Temple and Schur bounds for Cu₃Cr as a three-armed star

Sites 1, 2, 4 are Cu²⁺ (s = 1/2); site 3 is Cr³⁺ (s = 3/2). H = Σ J Sᵢ·Sⱼ over 3 bonds (model values, cm⁻¹):
J = 35 on 1–4
J = 30 on 1–2
J = 8 on 1–3
Bound E(S), the lowest energy of total spin S, and find the ground state's spin.

Bounds are rounded outwards (lower ones down, upper ones up), and the squared elements w and the terms of Schur's sum are rounded up. Errors and differences come from the printed numbers.

With S(…) summing spins, H is H₀ = 30 S₁·S(2,4) plus V = 8 S₁·S₃ + 5 S₁·S₄. If S(2,4) and S(1,2,4) have spins a and b, H₀ has Kambe's levels ε = −15 a(a+1) + 15 b(b+1) − 11.25. Piece by piece,
  5 S₁·S(3,4) ≥ −5×(1/2)×(2 + 1) = −7.5
  3 S₁·S₃ ≥ −3×(1/2)×(3/2 + 1) = −3.75
Pairs in several pieces get their full J: 5 + 3 = 8 on 1–3. So V ≥ −7.5 − 3.75 = −11.25.

By Weyl, a sector's nth level is at least its nth ε − 11.25; ρ is this bound for n = 2. Its first Kambe state has ⟨H⟩ = η ≥ E, where each bond of V adds J × projection factors × the dot product of the groups it joins. V's squared elements w to other states follow from 6j symbols, and only nonzero ones are listed. Temple gives E ≥ η − Σw/(ρ − η) if η < ρ. The Schur complement gives E ≥ L if L < ρ and Σ w/(ε − 11.25 − L) ≤ η − L.

S = 2, 3 multiplets: (a, b) = (1, 1/2) at ε = −30, (0, 1/2) at 0, (1, 3/2) at 15.
  η = −30 + 8×(−1/3)×(3/4) + 5×(1/2)×(−1) = −34.5, and ρ = −11.25.
  To (0, 1/2) at 0: w = 5²×3/16 = 4.6875
  To (1, 3/2) at 15: w = 8²×1 = 64
  Temple: E ≥ −34.5 − 68.6875/23.25 ≥ −37.46.
  Schur: L = −36.29 works, as 4.6875/25.04 + 64/40.04 ≤ 0.188 + 1.599 = 1.787 ≤ 1.79.

S = 1, 3 multiplets: (a, b) = (1, 1/2) at ε = −30, (0, 1/2) at 0, (1, 3/2) at 15.
  η = −30 + 8×(−1/3)×(−5/4) + 5×(1/2)×(−1) = −175/6, between −29.167 and −29.166, and ρ = −11.25.
  To (0, 1/2) at 0: w = 5²×3/16 = 4.6875
  To (1, 3/2) at 15: w = 8²×5/9 < 35.56
  Temple: E ≥ −29.167 − 40.2475/17.916 ≥ −31.42.
  Schur: L = −30.46 works, as 4.6875/19.21 + 35.56/34.21 ≤ 0.245 + 1.04 = 1.285 ≤ 1.293.

Diagonalization certifies −35.889 ≤ E(2) ≤ −35.888. Errors from that upper end, relative to η − E ≈ −34.5 + 35.888 = 1.388, with Schur and Ritz keeping the lowest Kambe states exactly:
  Weyl: ≥ −41.25 (386%)
  Temple: ≥ −37.46 (113%)
  1 state: ≥ −36.29 (29%), ≤ −34.5 (100%)
  2 states: ≥ −36.22 (24%), ≤ −34.61 (92%)
Second-order perturbation theory, −34.5 − 4.6875/30 − 64/45 ≈ −36.08, is too low by 14% of η − E.

For other spins Weyl gives E(0) ≥ 3.75 from (1, 3/2), E(3) ≥ 3.75 from (1, 3/2). So S = 2 is lowest, by between −30.46 + 35.888 = 5.428 and −29.166 + 35.889 = 6.723 cm⁻¹.